Magnetization curves of an Ising model on the stuffed honeycomb lattice, with J₁, J₁′, J₂ and J₃′

The infinite stuffed honeycomb lattice consists of the integer points (x, y), of type A where x − y is divisible by 3 and B elsewhere, with metric R² = x² + xy + y². Each site has a spin σ = ±1, and H = Σ J σᵢσⱼ, counting each pair once, with couplings labelled by symmetry class.

class | R² | example | pairs per site
1 | 1 | (0,0) to (1,0), A–B | 2
1′ | 1 | (1,0) to (0,1), B–B | 1
2 | 3 | (2,0) to (0,1), B–B | 2
3′ | 4 | (−1,0) to (1,0), B–B | 1

Bound the least energy per site E₀ at each magnetization M from 0 to 1, for (J₁, J₁′, J₂, J₃′) = (3, 3, 1, 1), (8, 8, 3, 5), (5, 1, 2, 1), (3, 2, 1, 1) and (3, 3, 2, 1).

With spatial averages M = ⟨σ⟩ and C = ⟨σᵢσⱼ⟩, the energy per site is E = 2J₁C₁ + J₁′C₁′ + 2J₂C₂ + J₃′C₃′. An inequality that holds in every state of a small cluster can be averaged over all the cluster's symmetry images. That makes it a linear constraint on these moments in any configuration, periodic or not. Below, a, b, c, … are the values on a cluster's sites, in order, and brackets give the classes of their pairs. Coexisting domains of two structures attain the chord between their points (M, E). Kanamori's method proves a chord to be E₀ by writing E minus the chord as a sum of nonnegative terms. Overall M = (M_A + 2M_B)/3.

For (3, 3, 1, 1), E = 6C₁ + 3C₁′ + 2C₂ + C₃′. A search of periodic cells suggests these structures, with moments (M_A, M_B, C₁, C₁′, C₂, C₃′):
I: σ = +1 only at (1,0), (2,0), (0,1), (1,2), with periods (3,0), (0,3) (9-site √3×√3 cell); (−1, 1/3, −1/3, −1/3, 1/3, −1/3); M = −1/9, E = −8/3
II: σ = −1 only where x − y ≡ 1, 2, 5, 7 mod 9 (9-site cell); (1, −1/3, −1/3, −1/3, 1/9, 1/9); M = 1/9, E = −8/3
III: σ = −1 only where x − y ≡ 2 mod 3 (3-site cell); (1, 0, 0, −1, 1, −1); M = 1/3, E = −2
IV: σ = −1 only where x − y ≡ 1, 5 mod 9 (9-site cell); (1, 1/3, 1/3, −1/3, 1/9, 1/9); M = 5/9, E = 4/3
V: σ = −1 only at (0,1), with periods (3,0), (0,3) (9-site √3×√3 cell); (1, 2/3, 2/3, 1/3, 1/3, 1/3); M = 7/9, E = 6
VI: σ = +1 everywhere; (1, 1, 1, 1, 1, 1); M = 1, E = 12

On the equilateral triangle a (0,0), b (1,0), c (0,1) [types ABB; ab, ac in class 1; bc in 1′], ⟨(a+b+c)²⟩ = 3 + 4C₁ + 2C₁′ ≥ 1, as the sum is odd, so L₁ = 1 + 2C₁ + C₁′ ≥ 0.
On the 5-site cluster a (1,0), b (2,0), c (0,1), d (1,1), e (0,2) [types BBBAB; ad, bd, cd, de in 1; ab, ac, ce in 1′; ae, bc in 2; be in 3′], ⟨(a+b+c+d+e)²⟩ = 5 + 8C₁ + 6C₁′ + 4C₂ + 2C₃′ ≥ 1, so L₂ = 2 + 4C₁ + 3C₁′ + 2C₂ + C₃′ ≥ 0.
On a (1,0), b (2,0), c (0,1), d (1,1), e (2,1), f (0,2) [types BBBABB; ad, bd, cd, de, df in 1; ab, ac, be, cf in 1′; ae, af, bc, ef in 2; bf, ce in 3′], ⟨(a+b+c+2d+e+f)²⟩ = 9 + 20C₁ + 8C₁′ + 8C₂ + 4C₃′ ≥ 1, so L₃ = 2 + 5C₁ + 2C₁′ + 2C₂ + C₃′ ≥ 0.
Chord I–II is exact, as E + 8/3 = (2/3)L₁ + (1/3)L₂ + (2/3)L₃ ≥ 0.
On the sites of L₂, ⟨(a+b+c+2d+e−1)²⟩ = 9 − 4M_A − 8M_B + 16C₁ + 6C₁′ + 4C₂ + 2C₃′ ≥ 1, so L₄ = 4 − 2M_A − 4M_B + 8C₁ + 3C₁′ + 2C₂ + C₃′ ≥ 0.
Chord II–III is exact, as E − (3M − 3) = (1/2)L₂ + (1/2)L₄ ≥ 0.
On (0,0), (1,0) [types AB; in class 1], L₅ = ⟨(1−a)(1−b)⟩ = 1 − M_A − M_B + C₁ ≥ 0.
On the sites of L₂, ⟨(a+b+c+d+e−2)²⟩ = 9 − 4M_A − 16M_B + 8C₁ + 6C₁′ + 4C₂ + 2C₃′ ≥ 1, so L₆ = 4 − 2M_A − 8M_B + 4C₁ + 3C₁′ + 2C₂ + C₃′ ≥ 0.
Chord III–IV is exact, as E − (15M − 7) = 2L₅ + L₆ + (1 − M_A) ≥ 0.
On (1,0), (0,1) [types BB; in class 1′], L₇ = ⟨(1−a)(1−b)⟩ = 1 − 2M_B + C₁′ ≥ 0.
On the regular hexagon a (1,0), b (2,0), c (0,1), d (2,1), e (0,2), f (1,2) [types BBBBBB; ab, ac, bd, ce, df, ef in 1′; ad, ae, bc, bf, cf, de in 2; af, be, cd in 3′], ⟨(a+b+c+d+e+f−3)²⟩ = 15 − 36M_B + 12C₁′ + 12C₂ + 6C₃′ ≥ 1, so L₈ = 7 − 18M_B + 6C₁′ + 6C₂ + 3C₃′ ≥ 0.
Chord IV–V is exact, as E − (21M − 31/3) = 6L₅ + L₇ + (1/3)L₈ + (1 − M_A) ≥ 0.
On (−1,0), (1,0) [types BB; in class 3′], L₉ = ⟨(1−a)(1−b)⟩ = 1 − 2M_B + C₃′ ≥ 0.
On (2,0), (0,1) [types BB; in class 2], L₁₀ = ⟨(1−a)(1−b)⟩ = 1 − 2M_B + C₂ ≥ 0.
Chord V–VI is exact, as E − (27M − 15) = 6L₅ + 3L₇ + L₉ + 2L₁₀ + 3(1 − M_A) ≥ 0.

So in a field, with energy E − hM, M = 1/9 for 0 < h < 3, M = 1/3 for 3 < h < 15, M = 5/9 for 15 < h < 21, M = 7/9 for 21 < h < 27 and M = 1 for h > 27. A linear program at fixed M also bounds E₀, starting from the range that the one-site moments leave each term alone (Fréchet's inequalities). The table gives its bound at the M of II, III, IV and V as larger clusters are admitted, and the worst gap there, relative to the 10/3 by which III beats a random arrangement with the same M, which has E = 4/3.

M | 1/9 | 1/3 | 5/9 | 7/9 | gap
each term alone (Fréchet) | −10 | −6 | 0 | 6 | 220%
plus L on ≤ 3 sites | −6 | −6 | 0 | 6 | 120%
plus L on ≤ 5 sites | −8/3 | −2 | 4/3 | 6 | 0
plus L on ≤ 6 sites | −8/3 | −2 | 4/3 | 6 | 0

For (8, 8, 3, 5), E = 16C₁ + 8C₁′ + 6C₂ + 5C₃′. The candidates are:
I: M = −1/9, E = −23/3
VII: σ = −1 only at (1,0), (2,0), (0,1), (1,2), with periods (3,0), (0,3) (9-site √3×√3 cell); (1, −1/3, −1/3, −1/3, 1/3, −1/3); M = 1/9, E = −23/3
III: M = 1/3, E = −7
VIII: σ = −1 only at (2,0), (0,1), with periods (3,0), (0,3) (9-site √3×√3 cell); (1, 1/3, 1/3, −1/3, 1/3, −1/3); M = 5/9, E = 3
V: M = 7/9, E = 17
VI: M = 1, E = 35

On a (0,−1), b (−1,0), c (0,0), d (1,0), e (0,1) [types BBABB; ac, bc, cd, ce in 1; ab, de in 1′; ad, be in 2; ae, bd in 3′], ⟨(a+b+c+d+e)²⟩ = 5 + 8C₁ + 4C₁′ + 4C₂ + 4C₃′ ≥ 1, so L₁₁ = 1 + 2C₁ + C₁′ + C₂ + C₃′ ≥ 0.
Chord I–VII is exact, as E + 23/3 = (5/3)L₁ + (1/3)L₂ + (2/3)L₃ + 4L₁₁ ≥ 0.
Chord VII–III is exact, as E − (3M − 8) = L₁ + (1/2)L₂ + (1/2)L₄ + 4L₁₁ ≥ 0.
On the sites of L₁₁, ⟨(a+b+c+d+e−2)²⟩ = 9 − 4M_A − 16M_B + 8C₁ + 4C₁′ + 4C₂ + 4C₃′ ≥ 1, so L₁₂ = 2 − M_A − 4M_B + 2C₁ + C₁′ + C₂ + C₃′ ≥ 0.
Chord III–VIII is exact, as E − (45M − 22) = 4L₅ + 2L₆ + L₉ + 2L₁₂ + 5(1 − M_A) ≥ 0.
Chord VIII–V is exact, as E − (63M − 32) = 16L₅ + 2L₇ + L₈ + 2L₉ + 5(1 − M_A) ≥ 0.
Chord V–VI is exact, as E − (81M − 46) = 16L₅ + 8L₇ + 5L₉ + 6L₁₀ + 11(1 − M_A) ≥ 0.
So M = 1/9 for 0 < h < 3, M = 1/3 for 3 < h < 45, M = 5/9 for 45 < h < 63, M = 7/9 for 63 < h < 81 and M = 1 for h > 81.

For (5, 1, 2, 1), E = 10C₁ + C₁′ + 4C₂ + C₃′. The candidates are:
IX: σ = −1 only where 4x − y ≡ 0, 1, 2, 3, 5, 10 mod 12 (12-site cell); (0, 0, −1/3, 1/3, −1/3, −1/3); M = 0, E = −14/3
X: σ = −1 only at (0,0), (1,0), (1,1), (2,2), with periods (3,0), (0,3) (9-site √3×√3 cell); (−1, 2/3, −2/3, 1/3, 1/3, 1/3); M = 1/9, E = −14/3
XI: σ = −1 on type A and σ = +1 on type B; (−1, 1, −1, 1, 1, 1); M = 1/3, E = −4
XII: σ = −1 only at (0,1), (1,3), with periods (2,2), (−2,4) (12-site 2×2 cell); (1, 1/2, 1/2, 1/3, 0, 0); M = 2/3, E = 16/3
V: M = 7/9, E = 26/3
VI: M = 1, E = 16

On (−1,0), (0,0), (1,0) [types BAB; ab, bc in 1; ac in 3′], (a+b+c)² ≥ 1 gives L₁₃ = 1 + 2C₁ + C₃′ ≥ 0.
On (−1,0), (0,0), (0,1) [types BAB; ab, bc in 1; ac in 2], (a+b+c)² ≥ 1 gives L₁₄ = 1 + 2C₁ + C₂ ≥ 0.
On the centred hexagon a (1,0), b (2,0), c (0,1), d (1,1), e (2,1), f (0,2), g (1,2) [types BBBABBB; ad, bd, cd, de, df, dg in 1; ab, ac, be, cf, eg, fg in 1′; ae, af, bc, bg, cg, ef in 2; ag, bf, ce in 3′], ⟨(a+b+c+3d+e+f+g)²⟩ = 15 + 36C₁ + 12C₁′ + 12C₂ + 6C₃′ ≥ 1, so L₁₅ = 7 + 18C₁ + 6C₁′ + 6C₂ + 3C₃′ ≥ 0.
Chord IX–X is exact, as E + 14/3 = (1/2)L₁₃ + 3L₁₄ + (1/6)L₁₅ ≥ 0.
On the sites of L₁₁, ⟨(a+b+2c+d+e−1)²⟩ = 9 − 4M_A − 8M_B + 16C₁ + 4C₁′ + 4C₂ + 4C₃′ ≥ 1, so L₁₆ = 2 − M_A − 2M_B + 4C₁ + C₁′ + C₂ + C₃′ ≥ 0.
Chord X–XI is exact, as E − (3M − 5) = 3L₁₄ + L₁₆ ≥ 0.
On the centred triangle a (1,−1), b (1,0), c (2,0), d (0,1) [types BBBB; ab, bc, bd in 1′; ac, ad, cd in 2], ⟨(a−b+c+d−1)²⟩ = 5 − 4M_B − 6C₁′ + 6C₂ ≥ 1, so L₁₇ = 2 − 2M_B − 3C₁′ + 3C₂ ≥ 0.
On the sites of L₁₅, ⟨(a+b+c+d+e+f+g−4)²⟩ = 23 − 8M_A − 48M_B + 12C₁ + 12C₁′ + 12C₂ + 6C₃′ ≥ 1, so L₁₈ = 11 − 4M_A − 24M_B + 6C₁ + 6C₁′ + 6C₂ + 3C₃′ ≥ 0.
Chord XI–XII is exact, as E − (28M − 40/3) = 8L₅ + L₁₀ + (1/3)L₁₇ + (1/3)L₁₈ ≥ 0.
Chord XII–V is exact, as E − (30M − 44/3) = 10L₅ + (1/6)L₈ + (1/2)L₉ + 3L₁₀ ≥ 0.
Chord V–VI is exact, as E − (33M − 17) = 10L₅ + L₇ + L₉ + 4L₁₀ + (1 − M_A) ≥ 0.
So M = 1/9 for 0 < h < 3, M = 1/3 for 3 < h < 28, M = 2/3 for 28 < h < 30, M = 7/9 for 30 < h < 33 and M = 1 for h > 33.

For (3, 2, 1, 1), E = 6C₁ + 2C₁′ + 2C₂ + C₃′. The candidates are:
I: M = −1/9, E = −7/3
X: M = 1/9, E = −7/3
XI: M = 1/3, E = −1
IV: M = 5/9, E = 5/3
V: M = 7/9, E = 17/3
VI: M = 1, E = 11

Chord I–X is exact, as E + 7/3 = (1/3)L₁₅ ≥ 0.
On the sites of L₁₅, ⟨(a+b+c+3d+e+f+g−2)²⟩ = 19 − 12M_A − 24M_B + 36C₁ + 12C₁′ + 12C₂ + 6C₃′ ≥ 1, so L₁₉ = 3 − 2M_A − 4M_B + 6C₁ + 2C₁′ + 2C₂ + C₃′ ≥ 0.
Chord X–XI is exact, as E − (6M − 3) = L₁₉ ≥ 0.
On the sites of L₁₅, ⟨(a+b+c+2d+e+f+g−3)²⟩ = 19 − 12M_A − 36M_B + 24C₁ + 12C₁′ + 12C₂ + 6C₃′ ≥ 1, so L₂₀ = 3 − 2M_A − 6M_B + 4C₁ + 2C₁′ + 2C₂ + C₃′ ≥ 0.
Chord XI–IV is exact, as E − (12M − 5) = 2L₅ + L₂₀ ≥ 0.
Chord IV–V is exact, as E − (18M − 25/3) = 6L₅ + (1/3)L₈ ≥ 0.
Chord V–VI is exact, as E − (24M − 13) = 6L₅ + 2L₇ + L₉ + 2L₁₀ + 2(1 − M_A) ≥ 0.
So M = 1/9 for 0 < h < 6, M = 1/3 for 6 < h < 12, M = 5/9 for 12 < h < 18, M = 7/9 for 18 < h < 24 and M = 1 for h > 24.

For (3, 3, 2, 1), E = 6C₁ + 3C₁′ + 4C₂ + C₃′. The candidates are:
XIII: σ = −1 only where x + y ≡ 0 mod 2 (6-site cell); (0, 0, −1/3, −1/3, −1/3, 1); M = 0, E = −10/3
XIV: σ = −1 only where 4x − y ≡ 1, 2, 4, 11 mod 12 (12-site cell); (1, 0, 0, −1/3, −1/3, 1/3); M = 1/3, E = −2
XV: σ = −1 only at (1,0), (0,1), with periods (3,0), (0,3) (9-site √3×√3 cell); (1, 1/3, 1/3, 1/9, −1/3, 1/9); M = 5/9, E = 10/9
XVI: σ = −1 only where 4x − y ≡ 1, 11 mod 12 (12-site cell); (1, 1/2, 1/2, 0, 0, 2/3); M = 2/3, E = 11/3
V: M = 7/9, E = 20/3
VI: M = 1, E = 14

On the centred triangle a (1,−1), b (−1,0), c (0,0), d (0,1) [types BBAB; ac, bc, cd in 1; ab, ad, bd in 2], ⟨(a+b+c+d−1)²⟩ = 5 − 2M_A − 6M_B + 6C₁ + 6C₂ ≥ 1, so L₂₁ = 2 − M_A − 3M_B + 3C₁ + 3C₂ ≥ 0.
On the sites of L₁₅, ⟨(a+b+c+2d+e+f+g−1)²⟩ = 11 − 4M_A − 12M_B + 24C₁ + 12C₁′ + 12C₂ + 6C₃′ ≥ 1, so L₂₂ = 5 − 2M_A − 6M_B + 12C₁ + 6C₁′ + 6C₂ + 3C₃′ ≥ 0.
On a (1,−1), b (0,0), c (1,0), d (2,0), e (0,1) [types BABBB], add these lines, whose means follow the arrows:
  −b → −M_A
  d → M_B
  ab + bc + be → 3C₁
  ac + cd + ce → 3C₁′
  ad + ae + de → 3C₂
Over 2⁵ states the least sum is −3, so L₂₃ = 3 − M_A + M_B + 3C₁ + 3C₁′ + 3C₂ ≥ 0.
Chord XIII–XIV is exact, as E − (4M − 10/3) = (1/3)L₂₁ + (1/3)L₂₂ + (1/3)L₂₃ ≥ 0.
On the sites of L₁₇, ⟨(a+b+c+d−1)²⟩ = 5 − 8M_B + 6C₁′ + 6C₂ ≥ 1, so L₂₄ = 2 − 4M_B + 3C₁′ + 3C₂ ≥ 0.
Chord XIV–XV is exact, as E − (14M − 20/3) = L₅ + L₂₀ + (1/3)L₂₁ + (1/3)L₂₄ + (4/3)(1 − M_A) ≥ 0.
Chord XV–XVI is exact, as E − (23M − 35/3) = 6L₅ + (1/3)L₈ + L₁₀ + (1/3)L₂₄ + (5/3)(1 − M_A) ≥ 0.
Chord XVI–V is exact, as E − (27M − 43/3) = 6L₅ + L₇ + (1/3)L₈ + 2L₁₀ + 3(1 − M_A) ≥ 0.
Chord V–VI is exact, as E − (33M − 19) = 6L₅ + 3L₇ + L₉ + 4L₁₀ + 5(1 − M_A) ≥ 0.
So M = 0 for 0 < h < 4, M = 1/3 for 4 < h < 14, M = 5/9 for 14 < h < 23, M = 2/3 for 23 < h < 27, M = 7/9 for 27 < h < 33 and M = 1 for h > 33. At M = 1/3 the linear program's bound, with Fréchet's inequalities always kept, drops from −2 to −7/3 without L₂₁. No other single L matters there.

The searches whose results were kept took 0.08 s, with candidate clusters and inequalities already listed.